Casimir inequalities for the spin-(2, 1) Heisenberg two-leg ladder

Each cell n ∈ ℤ has spins aₙ and bₙ of lengths 2 and 1 (ħ = 1), and

H = Σₙ [aₙ·aₙ₊₁ + bₙ·bₙ₊₁ + aₙ·bₙ].

Bound the ground-state energy per cell, e, in exact rationals by adding angular momenta.

Bounds and percentage ranges are rounded outwards (lower ends down, upper ends up), but a fraction's decimal after ≈ is rounded to the nearest. The gap and percentages come from the printed bounds.

Averaged over n, let x = ⟨aₙ·aₙ₊₁⟩, y = ⟨bₙ·bₙ₊₁⟩ and z = ⟨aₙ·bₙ⟩, so that e = x + y + z. A block here is two groups of spins, with one coupling inside each and one between them. The pairs in a group of total length A add up to [A(A + 1) − Σs(s + 1)]/2, and groups of lengths A ≥ B have a scalar product in [−B(A + 1), AB]. A block's lowest level is a linear inequality on the means, and a linear program combines these.

Single bonds give x ≥ −6, y ≥ −2 and z ≥ −3, so e ≥ −6 − 2 − 3 = −11.

Blocks of three spins:
- a₂·(a₁ + a₃) ≥ −2×(4 + 1), so x ≥ −5 (the last optimum had −6).
- b₂·(b₁ + a₂) ≥ −1×(3 + 1), so y + z ≥ −4 (was −5).
Then e = x + (y + z) ≥ −5 − 4 = −9. An optimal point is x = −5, y = −3/2, z = −5/2.

Blocks of four spins:
- a₂·(a₁ + b₂ + a₃) ≥ −2×(5 + 1), so 2x + z ≥ −12 (was −25/2).
- b₂·(b₁ + a₂ + b₃) ≥ −1×(4 + 1), so 2y + z ≥ −5 (was −11/2).
Then e = (1/2)(2x + z) + (1/2)(2y + z) ≥ −6 − 5/2 = −17/2 = −8.5. An optimal point is x = −9/2, y = −1, z = −3. Such blocks of five or six gain nothing in x, y and z alone.

All two-group blocks of up to six among seven consecutive spins (ordered a₁, b₁, a₂, …), with 10 unknowns, stay at −17/2.

From above, take products of blocks in which two groups at full length are coupled to their least total spin. The projection theorem gives the moments, and a bond between blocks has their product. Periods of 1, 2, 3 and 4 cells were searched.
- Single spins, repeated every two cells: point a₁, b₂ up and b₁, a₂ down. Then x = −4, y = −1 and z = −2, so e ≤ −7.
- Pairs: nothing lower was found.
- Up to five spins, repeated every four cells: couple a₁ + b₂ + a₃ (spin 5) with a₂ to total spin 3, pointing up, so that, for example, ⟨a₂·b₂⟩ = −12/5, ⟨a₁·a₂⟩ = −24/5, ⟨bᶻ₂⟩ = 9/10, ⟨aᶻ₁⟩ = 9/5 and ⟨aᶻ₂⟩ = −3/2; couple b₃ + a₄ + b₅ (spin 4) with b₄ to total spin 3, pointing down, so that, for example, ⟨a₄·b₄⟩ = −5/2, ⟨b₃·b₄⟩ = −5/4, ⟨aᶻ₄⟩ = −15/8, ⟨bᶻ₃⟩ = −15/16 and ⟨bᶻ₄⟩ = 3/4. Then x = (−2×24/5 − 2×27/8)/4 = −327/80, y = (−2×27/32 − 2×5/4)/4 = −67/64 and z = (−2×27/16 − 12/5 − 5/2)/4 = −331/160, so e ≤ −461/64 ≈ −7.2031.

Numerically, locally translation-invariant density matrices on 6 spins certify e ≥ −8.377 (0.9 s for the best cluster tried), and a matrix-product state of bond dimension 32 certifies e ≤ −8.102 (1 s). The gap between the rational bounds −17/2 and −461/64 is 1.30, about 16% of |e| ≈ 8.102. By the numerical bounds, the rational lower bound's own error is 9 to 31% of that gap.

The matrix-product state has x = −4.530, y = −1.181 and z = −2.391 (uncertified). Its excess over −17/2, which includes its own error, is the sum of each inequality's slack times its multiplier:

inequality | slack | multiplier | product
2x + z ≥ −12 | 0.549 | 1/2 | 0.275
2y + z ≥ −5 | 0.247 | 1/2 | 0.124

These products, from the rounded means, add up to 0.399.

With coupling J on the z bonds, e = x + y + Jz. Other blocks then matter too:
- b₂·(b₁ + b₃) ≥ −1×(2 + 1), so y ≥ −3/2.

J | optimal x, y, z | e ≥
0 to 1 | −5, −3/2, −2 | −13/2 − 2J
1 to 4 | −9/2, −1, −3 | −11/2 − 3J